Two strictly correlated electrons in a dome-shaped cloud with a Gaussian core

In continuous three-dimensional space, two electrons have a density ρ that is the sum of a part ∝ exp(−r²), holding 0.25, and a part ∝ (1 − r²/16)^(3/2) for r < 4, holding 1.75. Pairs at distance d repel with w = 1/d. V is the least mean repulsion of any plan, a joint distribution of the two positions with density ρ.

Bounds on the repulsion are rounded outwards (lower ones down, upper ones up). Gaps come from the printed numbers.

The distance is at most r₁ + r₂, with equality on opposite sides of the centre. Its mean is therefore at most ∫rρ ≈ 0.25·1.128 + 1.75·2.328 = 4.356, and as w is falling and convex, V ≥ w(∫rρ) ≥ 0.229. Placing the second electron at −r₁ gives V ≤ ∫ρ/(4r) ≤ 0.294. Convexity also makes it best to match small radii with large ones, since swapping partners brings two distances closer together whenever one pair has both larger radii. With N(r) the mean number within r, the optimal plan has N(r₁) = t and N(r₂) = 2 − t, for t uniform in (0, 1). The two radii meet at r = 2.23.

To bound its energy, cut t into K equal slices. Since w is convex, a pair's mean repulsion in a slice is at least w at its mean distance (Jensen), and at most the chord of w there, drawn across all distances that the positions' ranges allow (w at the least, if they are unbounded). For K = 5, with the chords from unrounded radii:
t | inner radius | outer radius | mean distance | repulsion ≥ | ≤
0 to 0.2 | 0 to 1.01 | 3.27 to ∞ | 0.72664 + 3.4945 | 0.2369 | 0.3063
0.2 to 0.4 | 1.01 to 1.38 | 2.96 to 3.27 | 1.205 + 3.108 | 0.2318 | 0.2333
0.4 to 0.6 | 1.38 to 1.69 | 2.71 to 2.96 | 1.543 + 2.834 | 0.2284 | 0.2295
0.6 to 0.8 | 1.69 to 1.97 | 2.47 to 2.71 | 1.835 + 2.588 | 0.2260 | 0.2269
0.8 to 1 | 1.97 to 2.23 | 2.23 to 2.47 | 2.100 + 2.347 | 0.2248 | 0.2256

Averaging over the slices, with the last upper bound standing for V in gap/V:
K | V ≥ | V ≤ | gap/V | time
1 | 0.229 | 0.450 | 96% | <0.01 s
2 | 0.229 | 0.292 | 27% | <0.01 s
5 | 0.22958 | 0.24432 | 6.4% | 0.01 s
20 | 0.22963 | 0.23156 | 0.84% | 0.05 s
100 | 0.229632 | 0.229835 | 0.088% | 0.2 s
500 | 0.2296324 | 0.2296549 | 0.0098% | 1 s

The dual certificate is the Kantorovich potential u, with u′(r) = w′(r + f), where f is the partner's radius, and u(∞) = 0. Then u(r₁) + u(r₂) − w(d) is greatest on the plan, where it equals 0.468, so V = ∫ρu − 0.468. Uncertified values:
r | N(r) | f | w(r + f) | u(r) | u(f)
0.33 | 0.010 | 3.80 | 0.242 | 0.448 | 0.262
0.59 | 0.050 | 3.61 | 0.238 | 0.433 | 0.273
0.9 | 0.151 | 3.36 | 0.235 | 0.416 | 0.287
1.2 | 0.295 | 3.11 | 0.232 | 0.399 | 0.300
1.5 | 0.472 | 2.87 | 0.229 | 0.383 | 0.313
1.7 | 0.604 | 2.70 | 0.227 | 0.373 | 0.322
1.9 | 0.747 | 2.53 | 0.226 | 0.363 | 0.331
2.1 | 0.899 | 2.35 | 0.225 | 0.353 | 0.340
2.3 | 1.061 | 2.15 | 0.225 | 0.342 | 0.350
2.6 | 1.310 | 1.82 | 0.226 | 0.327 | 0.367
3 | 1.626 | 1.34 | 0.230 | 0.306 | 0.392
3.4 | 1.871 | 0.846 | 0.236 | 0.285 | 0.419